First hole band in a continuum model of twisted bilayer MoS₂ at 2.5°

Take a moiré period of 7.2 nm and a mass of 0.55 mₑ, rounded so that a wave p = (h, j), in reciprocal vectors 60° apart, costs 70|p|² = 70(h² + hj + j²) meV. Summing over g = (1, 0), (−1, 1), (0, −1), and with illustrative couplings, one valley's holes see −10 Σ cos(g·r + 90°) in layer 1 and −10 Σ cos(g·r − 90°) in layer 2. Tunnelling out of layer 2 multiplies by −9 Σ exp(iq·r), over q = (−1/3, −1/3), (2/3, −1/3), (−1/3, 2/3). Bloch vector k has p = k + G + K in layer 1 and k + G − K in layer 2, with K = (1/3, 1/3). G is any reciprocal vector. With bands E₁(k) ≤ E₂(k) ≤ …, bound the first one's width W and the gap Δ = min E₂ − max E₁, and test whether the band is topological.

Bounds not marked as approximate are rounded outwards (lower ones down, upper ones up), scaled squared distances up and margins down. Percentages and bounds on W and Δ come from the printed numbers.

The potential is at least −26 and the tunnelling at most 27 in norm, so H ≥ 70|p|² − 53. Using that on the waves beyond a cutoff, in the Schur complement, gives a lower matrix to set against Ritz's. At Γ and ±K, combine each wave with its turns by 120°, which takes (1, 0) to (−1, 1), and by 240°, weighted by 1, ωᵐ and ω²ᵐ, with ω = exp(2πi/3). H conserves this rotation index m, and the waves with |p|² ≤ 1/3 give these small matrices:

k | m | layer: diagonal entry | size of coupling | lowest level ≤ | with more waves
Γ | 0 | 1: 70/3 − 10 cos 90° = 70/3; 2: 70/3 − 10 cos 90° = 70/3 | 18 | 5.4 | [4.1, 4.2]
Γ | 1 | 1: 70/3 − 10 cos 210° ≈ 31.99; 2: 70/3 − 10 cos 210° ≈ 31.99 | 9 | 23.0 | [18.5, 18.6]
Γ | 2 | 1: 70/3 − 10 cos 330° ≈ 14.67; 2: 70/3 − 10 cos 330° ≈ 14.67 | 9 | 5.7 | [5.3, 5.4]
K | 0 | 1: 70/3 − 10 cos 90° = 70/3; 2: 0 | 9√3 | −7.8 | [−9.6, −9.5]
K | 1 | 1: 70/3 − 10 cos 330° ≈ 14.67 | – | 14.7 | [11.0, 11.1]
K | 2 | 1: 70/3 − 10 cos 210° ≈ 31.99 | – | 32.0 | [25.8, 25.9]

Inversion with the layers swapped gives −K the levels of K, with the same m. In the whole zone |k| ≤ 1/√3, and one lower matrix serves for all levels below 13 if the omitted waves lie higher:

waves | omitted waves at least | upper − lower for E₁ and E₂ at the corners
24 | 70(√(13/3) − 1/√3)² − 53 ≈ 105 | up to about 0.20
42 | 70(√(19/3) − 1/√3)² − 53 ≈ 210 | up to about 0.0020

The symmetry k → −k, the rotations and a mirror with complex conjugation leave 1/12 of the zone, a triangle with corners Γ = (0, 0), M = (1/2, 0) and K = (1/3, 1/3). Cut it into cells, and let μ ≤ E₁ be the lower matrix's least eigenvalue. For any point c, μ − 70|k − c|² is concave in k, so its least value at the corners bounds the whole cell. With rounded entries, four triangles give E₁ ≥ −9.9:

corners | μ there | c | 70 × squared distance to c | least difference
Γ, M, (1/6, 1/6) | 4.1, −8.1, −5.8 | (0.4, 0.05) | 12.8, 0.6, 2.9 | −8.7
(1/6, 1/6), (1/3, 1/12), K | −5.8, −7.5, −9.6 | (0.33, 0.27) | 3.8, 2.4, 0.3 | −9.9
(1/3, 1/12), (5/12, 1/6), K | −7.5, −8.9, −9.6 | (0.33, 0.27) | 2.4, 0.7, 0.3 | −9.9
(1/3, 1/12), M, (5/12, 1/6) | −7.5, −8.1, −8.9 | (0.44, 0.13) | 1.3, 0.9, 0.1 | −9.0

From above, freeze each cell's lowest state at its centre. Its energy is convex in k, so the corners prove E₁ ≤ 5.6:

corners | frozen state's energy there
Γ, (1/4, 0), (1/12, 1/12) | 5.6, −3.7, −0.5
(1/12, 1/12), (1/4, 0), (1/6, 1/6) | −0.7, −3.5, −5.2
(1/6, 1/6), M, K | −5.0, −6.0, −8.5
(1/4, 0), M, (1/6, 1/6) | −4.0, −7.3, −4.3

E₂ is bounded from below like E₁, after adding to the lower matrix a large multiple of the projector on the centre's lowest state, which has rank one. Conversely, E₁ ≤ −9.5875 at K, E₁ ≥ 4.1753 at Γ and E₂ ≤ 5.3633 at Γ, so Δ ≤ 1.1880 and W ≥ 13.7628. The slack is the distance to that, as a share of it. Now bisect the worst cell repeatedly, each half keeping its parent's bound if that is better. Here the corner values and distances aren't rounded.

triangles, at most | min E₁ ≥ | max E₁ ≤ | min E₂ ≥ | W ≤ | slack | time
4 | −9.9 | 5.6 | 4.7 | 15.5 | 13% | 0.1 s
16 | −9.5911 | 4.1812 | 5.3266 | 13.7723 | 0.069% | 0.4 s
64 | −9.5911 | 4.1812 | 5.3631 | 13.7723 | 0.069% | 1.0 s

So 13.7628 ≤ W ≤ 13.7723 and 1.1819 ≤ Δ ≤ 1.1880 meV. The band is isolated, with Δ/W ≥ 0.085, and has m = 0, 0 and 0 at Γ, K and −K. Up to sign, their sum is the Chern number modulo 3, so that is a multiple of 3, perhaps zero.

As the bias (half of which is added to layer 1, and half taken from the last layer) varies from its 0 meV, these are the lowest state's m and the least margin by which it lies below the next:

bias | Γ | K | −K
0 | 0, by 1.1 | 0, by 20 | 0, by 20
5 | 0, by 0.93 | 0, by 24 | 0, by 16
15 | 2, by 0.53 | 0, by 32 | 0, by 10
40 | 2, by 3.9 | 0, by 53 | 1, by 0.30
80 | 2, by 6.4 | 0, by 61 | 1, by 5.4

So bands 1 and 2 touch at Γ between 5 and 15, and at −K between 15 and 40.